Temple and Schur bounds for Mn₂Ni₂ as a cubane

Sites 1, 2 are Mn²⁺ (s = 5/2); sites 3, 4 are Ni²⁺ (s = 1). H = Σ J Sᵢ·Sⱼ over 6 bonds (model values, cm⁻¹):
J = 8 on 1–3, 1–4, 2–4
J = 6 on 2–3
J = 3 on 3–4
J = 2 on 1–2
Bound E(S), the lowest energy of total spin S, and find the ground state's spin.

Bounds are rounded outwards (lower ones down, upper ones up), and the squared elements w and the terms of Schur's sum are rounded up. Errors and differences come from the printed numbers.

With S(…) summing spins, H is H₀ = 2 S₁·S₂ + 3 S₃·S₄ + 8 S(1,2)·S(3,4) plus V = −2 S₂·S₃. If S(1,2) and S(3,4) have spins a and b, H₀ has Kambe's levels ε = −3 a(a+1) − 2.5 b(b+1) + 4 S(S+1) − 23.5. Also −2 S₂·S₃ ≥ −2×(5/2)×1 = −5.

By Weyl, a sector's nth level is at least its nth ε − 5; ρ is this bound for n = 2. Its first Kambe state has ⟨H⟩ = η ≥ E, where each bond of V adds J × projection factors × the dot product of the groups it joins. V's squared elements w to other states follow from 6j symbols, and only nonzero ones are listed. Temple gives E ≥ η − Σw/(ρ − η) if η < ρ. The Schur complement gives E ≥ L if L < ρ and Σ w/(ε − 5 − L) ≤ η − L.

S = 3, 9 multiplets: (a, b) = (5, 2) at ε = −80.5, (4, 2) at −50.5, (4, 1) at −40.5, (3, 2) at −26.5, …
  η = −80.5 − 2×(1/2)×(1/2)×(−12) = −74.5, and ρ = −55.5.
  To (4, 2) at −50.5: w = 2²×11/24 < 1.834
  To (4, 1) at −40.5: w = 2²×55/72 < 3.056
  Temple: E ≥ −74.5 − 4.89/19 ≥ −74.758.
  Schur: L = −74.701 works, as 1.834/19.201 + 3.056/29.201 ≤ 0.0956 + 0.1047 = 0.2003 ≤ 0.201.

S = 2, 9 multiplets: (a, b) = (4, 2) at ε = −74.5, (3, 2) at −50.5, (3, 1) at −40.5, (2, 2) at −32.5, …
  η = −74.5 − 2×(1/2)×(1/2)×(−10) = −69.5, and ρ = −55.5.
  To (3, 2) at −50.5: w = 2²×5/7 < 2.8572
  To (3, 1) at −40.5: w = 2²×10/7 < 5.7143
  Temple: E ≥ −69.5 − 8.5715/14 ≥ −70.113.
  Schur: L = −69.932 works, as 2.8572/14.432 + 5.7143/24.432 ≤ 0.19798 + 0.23389 = 0.43187 ≤ 0.432.

S = 1, 7 multiplets: (a, b) = (3, 2) at ε = −66.5, (2, 2) at −48.5, (2, 1) at −38.5, (1, 2) at −36.5, …
  η = −66.5 − 2×(1/2)×(1/2)×(−8) = −62.5, and ρ = −53.5.
  To (2, 2) at −48.5: w = 2²×27/40 = 2.7
  To (2, 1) at −38.5: w = 2²×81/40 = 8.1
  Temple: E ≥ −62.5 − 10.8/9 ≥ −63.700.
  Schur: L = −63.191 works, as 2.7/9.691 + 8.1/19.691 ≤ 0.2787 + 0.4114 = 0.6901 ≤ 0.691.

Diagonalization certifies −74.660332 ≤ E(3) ≤ −74.660331. Errors from that upper end, relative to η − E ≈ −74.5 + 74.660331 = 0.160331, with Schur and Ritz keeping the lowest Kambe states exactly:
  Weyl: ≥ −85.5 (6761%)
  Temple: ≥ −74.758 (61%)
  1 state: ≥ −74.701 (25%), ≤ −74.5 (100%)
  2 states: ≥ −74.684 (15%), ≤ −74.566 (59%)
  3 states: ≥ −74.660376 (0.028%), ≤ −74.6592 (0.71%)
  5 states: ≥ −74.660363 (0.020%), ≤ −74.65998 (0.22%)
  8 states: ≥ −74.660332 (<0.01%), ≤ −74.660331 (<0.01%)

For other spins Weyl gives E(0) ≥ −61.5 from (2, 2), E(4) ≥ −53.5 from (5, 2), E(5) ≥ −13.5 from (5, 2), and no less for the rest. So S = 3 is lowest, by between −69.932 + 74.660331 = 4.728331 and −69.5 + 74.660332 = 5.160332 cm⁻¹.